A one-dimensional cluster A₃BC with contact forces

The real line holds three bosons A of mass 2, one particle B of mass 1 and one particle C of mass 2. H = Σpᵢ²/2mᵢ + Σgᵢⱼδ(xᵢ − xⱼ) over ten pairs (ħ = 1), where g(AA) = −1, g(AB) = −4, g(AC) = −2 and g(BC) = 2. Is A₃BC stable, and where is the bottom E of its spectrum?

Decimal bounds, including those on the margin of stability, are rounded outwards (lower ones down, upper ones up). Percentages come from the printed bounds.

A pair of reduced mass μ has the cusp exp(−κ|x|), with κ = −μg: κ(AA) = 1 × 1 = 1, κ(AB) = 4 × 2/3 = 8/3, κ(AC) = 2 × 1 = 2 and κ(BC) = −2 × 2/3 = −4/3. So A₂ is bound at −½ × 1 × 1 = −1/2, AB is bound at −½ × 8/3 × 4 = −16/3 and AC is bound at −½ × 2 × 2 = −2.

Hall–Post: the internal kinetic energy is the sum of the pairs' relative ones with weights (mᵢ + mⱼ)/9, and each weight divides that pair's energy. Dropping the BC repulsion leaves E ≥ −3 × (1/2)/(4/9) − 3 × (16/3)/(1/3) − 3 × 2/(4/9) = −519/8 = −64.8750.

Barta: E is at least the least Hψ/ψ of any positive ψ. The product ψ of the ten cusps cancels every δ, and decays in each gap at the rate a = Σκ of the pairs spanning it. With vᵢ = −∂ᵢ ln ψ/mᵢ, the ten orderings up to reflection have
ordering | a | v | Hψ/ψ = −Σ½mv² | probability, rounded to sum to 1
AAABC | 20/3, 34/3, 14, 14/3 | −10/3, −7/3, −4/3, 28/3, 7/3 | −202/3 | 0.0603
AAACB | 20/3, 34/3, 14, 20/3 | −10/3, −7/3, −4/3, 11/3, 20/3 | −54 | 0.0422
AABAC | 20/3, 34/3, 22/3, 14/3 | −10/3, −7/3, 4, 4/3, 7/3 | −286/9 | 0.1151
AABCA | 20/3, 34/3, 22/3, 20/3 | −10/3, −7/3, 4, 1/3, 10/3 | −322/9 | 0.0806
AACAB | 20/3, 34/3, 8, 20/3 | −10/3, −7/3, 5/3, 2/3, 20/3 | −42 | 0.0738
AACBA | 20/3, 34/3, 8, 20/3 | −10/3, −7/3, 5/3, 4/3, 10/3 | −94/3 | 0.0738
ABAAC | 20/3, 8, 22/3, 14/3 | −10/3, −4/3, 1/3, 4/3, 7/3 | −58/3 | 0.1630
ABACA | 20/3, 8, 22/3, 20/3 | −10/3, −4/3, 1/3, 1/3, 10/3 | −70/3 | 0.1141
ACAAB | 20/3, 22/3, 8, 20/3 | −10/3, −1/3, −1/3, 2/3, 20/3 | −34 | 0.1141
BAAAC | 20/3, 8, 22/3, 14/3 | −20/3, −2/3, 1/3, 4/3, 7/3 | −30 | 0.1630
The least value, in AAABC, proves E ≥ −202/3 ≥ −67.3334. The probabilities go as 1/Πa, and averaging with their unrounded values gives E ≤ −179986/5475 ≤ −32.8741.

The v need not be a gradient. Squaring ∂ᵢ + mᵢvᵢ proves E ≥ −max Σ½mv² whenever the separation speeds of two neighbours, before and after their exchange, add up to at least −2g: 2 for AA, 8 for AB, 4 for AC and −4 for BC. The optimum rounds to this, with v reversed and negated in mirror images.
ordering | v | Σ½mv²
AAABC | −2.57, −1.57, −0.57, 6.85, 1.3 | 34.54595
AAACB | −2.88, −1.88, −0.88, 3.24, 4.79 | 34.57285
AABAC | −3.56, −2.56, 1.85, 2.43, 2.78 | 34.57175
AABCA | −3.2, −2.2, 3.49, 0.01, 3.66 | 34.56575
AACAB | −3.1, −2.1, 1.16, 1.04, 6.02 | 34.5674
AACBA | −3.38, −2.38, 1.4, 0.88, 3.9 | 34.646
ABAAC | −4.3, −2.69, 0.9, 1.9, 2.83 | 34.53695
ABACA | −4.19, −1.78, 0.53, 0.75, 3.82 | 34.5761
ACAAB | −3.4, −0.78, −0.04, 0.96, 6.55 | 34.54285
BAAAC | −7.1, −0.71, 0.29, 1.29, 2.67 | 34.5862
In BAAAC, for instance, BA has 6.39 + 1.61 = 8 with ABAAC, AA has 2 × 1 = 2 and AC has 1.38 + 2.62 = 4 with BAACA. Hence E ≥ −34.646.

For an upper bound, let the rate in a gap depend freely on the two groups that it separates: a = 7 for A–A₂BC, 6.5 for B–A₃C, 5.1 for C–A₃B, 11.2 for A₂–ABC, 8.9 for AB–A₂C, 8.3 for AC–A₂B and 12.5 for BC–A₃.
ordering | probability | v | Σ½mv² | contacts Σga
AAABC | 0.0751 | −3.5, −2.1, −0.65, 7.4, 2.55 | 50.97 | −7 − 11.2 − 50 + 10.2 = −58
AAACB | 0.0589 | −3.5, −2.1, −0.65, 3, 6.5 | 47.21 | −7 − 11.2 − 25 + 13 = −30.2
AABAC | 0.1131 | −3.5, −2.1, 2.9, 1.6, 2.55 | 29.93 | −7 − 44.8 − 33.2 − 10.2 = −95.2
AABCA | 0.0824 | −3.5, −2.1, 2.9, 0.65, 3.5 | 33.54 | −7 − 44.8 + 16.6 − 14 = −49.2
AACAB | 0.0827 | −3.5, −2.1, 1.15, 1.2, 6.5 | 40.55 | −7 − 22.4 − 17.8 − 26 = −73.2
AACBA | 0.0768 | −3.5, −2.1, 1.15, 1.9, 3.5 | 32.04 | −7 − 22.4 + 17.8 − 28 = −39.6
ABAAC | 0.1423 | −3.5, −1.9, 0.3, 1.6, 2.55 | 23.21 | −28 − 35.6 − 8.3 − 10.2 = −82.1
ABACA | 0.1037 | −3.5, −1.9, 0.3, 0.65, 3.5 | 26.82 | −28 − 35.6 − 16.6 − 14 = −94.2
ACAAB | 0.1117 | −3.5, −0.65, −0.3, 1.2, 6.5 | 35.33 | −14 − 16.6 − 8.9 − 26 = −65.5
BAAAC | 0.1533 | −6.5, −1.2, 0.3, 1.6, 2.55 | 31.72 | −26 − 8.9 − 8.3 − 10.2 = −53.4
The unrounded entries give E ≤ −33.5413, and sums of 3, 8 and 24 such functions, with identical particles told apart and then symmetrized, give −33.6842, −33.8414 and −33.9060 (4.2 s).

Against E ≤ −33.9060, relative gaps are 91% for Hall–Post, 99% for Barta and 2.0% for the unrounded v, whose bound is −34.5681 (30 ms). Dropping the BC repulsion lowers that to −39.166. Uncertified, the optimum's multipliers (and the trial state) give probability 0.143 (0.142) to BAAAC, 0.118 (0.135) to ABAAC and 0.109 (0.117) to AABAC, the trial state's three likeliest orderings, while ⟨δ⟩ is 3.13 (3.23) for AA, 3.78 (3.66) for AB, 3.02 (3.07) for AC and 1.84 (2.05) for BC.

The same bound on the fragments gives thresholds of at least −26.6129 for C + A₃B, at least −17.6445 for A + A₂BC, at least −16.1450 for AC + A₂B, at least −11.7200 for B + A₃C, at least −11.0790 for AB + A₂C, at least −6.7570 for A₂ + ABC and −2 for BC + A₃. So A₃BC is stable, by at least 7.2931, or about 22% of |E|.